Frustrating spins 1/2 and 1 on an 8-site fragment of the face-centred cubic lattice

Sites 1, 2, 4, 5, 7, 8 have spin s = 1; sites 3, 6 have spin s = 1/2. H = Σ J Sᵢ·Sⱼ over 12 bonds:
J = 4 on 1–4, 2–5, 4–8, 5–7
J = 1 on 3–7, 4–7, 5–8, 6–8
J = x on 3–4, 4–5, 5–6, 7–8
As x rises from 0, bound the first point x* at which the ground state's total spin changes.

Bounds are rounded outwards (lower ones down, upper ones up), and the intercepts and slopes of the states' lines are rounded up. Percentages come from the printed bounds.

Write H = A + xB. For x ≤ 0, Lieb–Mattis applies to the sublattices {1,2,7,8} and {3,4,5,6}, of spins 4×1 = 4 and 2×1/2 + 2×1 = 3, so S = 1. Let E be the lowest energy with S = 1, and F that of the other 7 sectors. Certified diagonalization (<0.1 s) gives, at x = 0:
S | multiplets | energy ≥ | slope ⟨B⟩ ≤
0 | 51 | −25.162 | 0.341
1 | 127 | −26.548 | 2.002
2 | 145 | −25.623 | 1.753
3 | 113 | −24.391 | 0.866
4 | 64 | −16.487 | 1.736
The 3 sectors left out have energy ≥ −7.047.

Split B into solvable pieces, with S(…) summing spins:
  0.5 S₄·S(3,5) ≥ −0.5×1×(3/2 + 1) = −1.25; likewise S₅·S(4,6)
  0.5 S₃·S₄ ≥ −0.5×(1/2)×(1 + 1) = −0.5; likewise S₅·S₆
  S₇·S₈ ≥ −1×(1 + 1) = −2
Pairs in several pieces get their full J: 2×0.5 = 1 on 3–4, 4–5 (and pairs equivalent by symmetry). So B ≥ −2×1.25 − 2×0.5 − 2 = −5.5. By Weyl, F ≥ −25.623 − 5.5x while E's state at x = 0 gives E ≤ −26.547 + 2.002x, so x* ≥ 0.924/7.502 ≥ 0.123.

E and F are concave, so they lie above their chords and below their states' lines ⟨A⟩ + x⟨B⟩. The spin holds while one of E's lines is under F's chords, and has changed once one of F's lines is under E's chords. A coarse scan first finds the spin changed at x = 1, so start there.
x = 1: E ≥ −25.937 with line −24.482 − 1.454x, and F ≥ −26.209 (S = 0) with line −24.031 − 2.176x.
  −26.547 + 2.002x minus F's chord is −0.924 at 0 and 1.664 at 1, so x* ≥ 1×0.924/2.588 ≥ 0.35.
  −24.031 − 2.176x minus E's chord is 2.517 at 0 and −0.27 at 1, so x* ≤ 1×2.517/2.787 ≤ 0.91.
x = 0.5: E ≥ −25.774 with line −26.202 + 0.859x, and F ≥ −25.361 (S = 0) with line −24.798 − 1.123x.
  [0, 0.5] is safe: at worst, at 0.5, −25.772 < −25.361.
  −26.202 + 0.859x minus F's chord is −0.4115 at 0.5 and 0.866 at 1, so x* ≥ 0.5 + 0.5×0.4115/1.2775 ≥ 0.66.
  −24.031 − 2.176x minus E's chord is 0.655 at 0.5 and −0.27 at 1, so x* ≤ 0.5 + 0.5×0.655/0.925 ≤ 0.86.
x = 0.8: E ≥ −25.727 with line −25.245 − 0.6x, and F ≥ −25.808 (S = 0) with line −24.349 − 1.822x.
  −25.245 − 0.6x minus F's chord is −0.184 at 0.5 and 0.083 at 0.8, so x* ≥ 0.5 + 0.3×0.184/0.267 ≥ 0.706.
  −24.349 − 1.822x minus E's chord is 0.514 at 0.5 and −0.0796 at 0.8, so x* ≤ 0.5 + 0.3×0.514/0.5936 ≤ 0.760.
x = 0.73: E ≥ −25.697 with line −25.519 − 0.243x, and F ≥ −25.685 (S = 0) with line −24.459 − 1.678x.
  [0.5, 0.73] is safe: at worst, at 0.73, −25.696 < −25.685.
  −25.519 − 0.243x minus F's chord is −0.01139 at 0.73 and 0.0946 at 0.8, so x* ≥ 0.73 + 0.07×0.01139/0.10599 ≥ 0.7375.
  −24.459 − 1.678x minus E's chord is 0.01306 at 0.73 and −0.0744 at 0.8, so x* ≤ 0.73 + 0.07×0.01306/0.08746 ≤ 0.7405.
x = 0.742: E ≥ −25.7 with line −25.4734 − 0.3052x, and F ≥ −25.7051 (S = 0) with line −24.4403 − 1.7043x.
  −25.4734 − 0.3052x minus F's chord is −0.011196 at 0.73 and 0.0052416 at 0.742, so x* ≥ 0.73 + 0.012×0.011196/0.0164376 ≥ 0.7381.
  −24.4403 − 1.7043x minus E's chord is 0.012561 at 0.73 and −0.0048906 at 0.742, so x* ≤ 0.73 + 0.012×0.012561/0.0174516 ≤ 0.7387.

So 0.7381 ≤ x* ≤ 0.7387. The width is 0.081% of the lower end, and Weyl's bound reached 17% of that end. To first order in x, S = 0 would cross at (−25.162 + 26.548)/(2.002 − 0.341) ≈ 0.834. Classical spins start to cant near 0.500. Further diagonalization finds a ground state with S = 0 at x = 0.741, 1, 1.5, 2, 3, 5 and 10.